Bose–Bose mixture on the Laves graph at filling 1/2 + 1/2

Each site of the infinite Laves graph (the cubic (10,3)-a net) holds any number of bosons a and b, with n = n_a + n_b. A site has 3 neighbours.
H = −Σ_⟨ij⟩ K_ij + Σ u_i, with K_ij = a_i†a_j + b_i†b_j + h.c. and u = (3/2)n_a(n_a − 1) + (3/2)n_b(n_b − 1) + (3/2)n_a n_b.
Bound e, the lowest energy per site at mean density ⟨n_a⟩ = 1/2 and ⟨n_b⟩ = 1/2.

Bounds and percentage ranges are rounded outwards (lower ends down, upper ends up). Gaps and other percentages come from the printed numbers.

Anderson's bound writes H as a sum of overlapping cluster Hamiltonians h, each at least its lowest level. A chemical potential handles the density: replacing u by v = u + n shifts e by 1. Each h conserves N = Σ n, so small N can be diagonalized (levels at or near the minimum are rounded down, to certified floors). For the tail of large N, h is bounded by a sum of one-site floors, since ±K_ij ≤ n_i + n_j, and minimizing over the composition gives u ≥ (9/8)n² − (3/2)n.
A bond has h = −K₁₂ + (1/3)(v₁ + v₂). On |a, b⟩, |ab, 0⟩ (symmetrized) it is [2/3, −2; −2, 7/6]. For N = 0…4 the lowest levels, with their (N_a, N_b), are 0, −0.667 (1, 0), −1.0989 (1, 1), −1.082 (2, 1), −0.819 (2, 2). For whole n the floor is 0.375n² − (7/6)n ≥ 0.7n − 67/30 on each end, so h ≥ 0.7N − 67/15, which is at least −0.9667 from N = 5 on. So e ≥ −1 + 3/2 × (−1.0989) ≥ −2.649.

For the star of bonds around a site, let h be 0.61u + 0.69n at the centre, plus the mean of 0.39u + 0.99n − 1.5K over its 3 neighbours. For N = 0…9 the lowest levels, with their (N_a, N_b), are 0, −0.375 (1, 0), −0.617 (1, 1), −0.6902 (2, 1), −0.691 (2, 2), −0.561 (3, 2), −0.366 (3, 3), −0.046 (4, 3), 0.338 (4, 4), 0.844 (5, 4). For whole n the floor is 0.68625n² − 1.725n ≥ 0.3n − 1.33875 on the centre and 0.14625n² − 0.365n ≥ 0.3n − 0.745 on each of 3 tips, so h ≥ 0.3N − 3.57375, which is at least −0.5738 from N = 10 on. The stars add up to H with u replaced by u + 1.68n, so e ≥ −1.68 − 0.691 ≥ −2.371.

Trial states bound e from above. The best Gutzwiller product of one-site states that was found has probabilities P(0), P(1), … ≈ 0.285, 0.472, 0.205, 0.035, 0.003, <0.001, … with |⟨a⟩| = 0.69 and |⟨b⟩| = 0.69. From its unrounded amplitudes, on-site energy 0.6934 and hopping −2.8305 give e ≤ −2.137. Products of clusters of 2 sites, holding 1/3 of the bonds, give −2.150.

In the table, a cluster's bonds first have equal weights within a class, each with its share of its ends. Then each u, n_a, n_b and bond gets its own weight. The chemical potential is optimized for every entry. Sectors up to the listed N are certified one by one, on symmetric states, which hold the lowest level by Perron–Frobenius. Gaps from the reweighted bounds to −2.150 are relative to T = 2.83, the size of the hopping energy in the cluster product.
clusters | sites | N ≤ | states in the largest sector | e ≥ (equal) | e ≥ (reweighted) | gap | seconds
bonds | 2 | 18 | 50 | −2.649 | −2.649 | 18% | 0.6
pairs of adjacent bonds | 3 | 8 | 117 | −2.432 | −2.429 | 9.9% | 0.4
stars | 4 | 10 | 596 | −2.375 | −2.371 | 7.8% | 1

Once averaged over the lattice's symmetries, a state has the same ⟨n⟩, ⟨u⟩ and ⟨K⟩ throughout each class, and reweighting exploits that. The optimum of the equally weighted stars has these uncertified averages:
part | averages | its best share of the class's u or K
α: 1 site of degree 3 | ⟨n⟩ = 1.00, ⟨u⟩ = 0.559 | 0.61
β: 3 sites of degree 1 | ⟨n⟩ = 1.00, ⟨u⟩ = 0.502 | 0.39
3 bonds α–β | ⟨K⟩ = 1.94 | 1.00
After reweighting, ⟨u⟩ = 0.534 on sites and ⟨K⟩ = 1.94 on bonds. Leaving the weights of n or of u unoptimized gives −2.372 or −2.375. With all weights free, also making equivalent sites agree on every P(n) up to n = 4 adds nothing visible. At the reweighted optimum (−2.371) the 4-site cluster has N = 4, and P(n) ≈ 0.257, 0.509, 0.211, 0.022, 0.001, <0.001, … on a site of degree 3, against 0.281, 0.476, 0.206, 0.034, 0.003, <0.001, … in the cluster product. Thus −2.371 ≤ e ≤ −2.150, and the Gutzwiller bound is too high by 0.45% to 8.3% of T.

With the hopping scaled by s, using reweighted stars:
s | e ≥ | Gutzwiller e ≤
1/4 | −0.312 | −0.187
1/2 | −0.951 | −0.771
3/4 | −1.651 | −1.438
5/4 | −3.102 | −2.851
3/2 | −3.838 | −3.574
2 | −5.319 | −5.036
As e is concave in s, the true hopping energy at s = 1 is at least (−5.319 + 2.15)/1 = −3.169 and at most (−2.15 + 0.312)/0.75 < −2.450.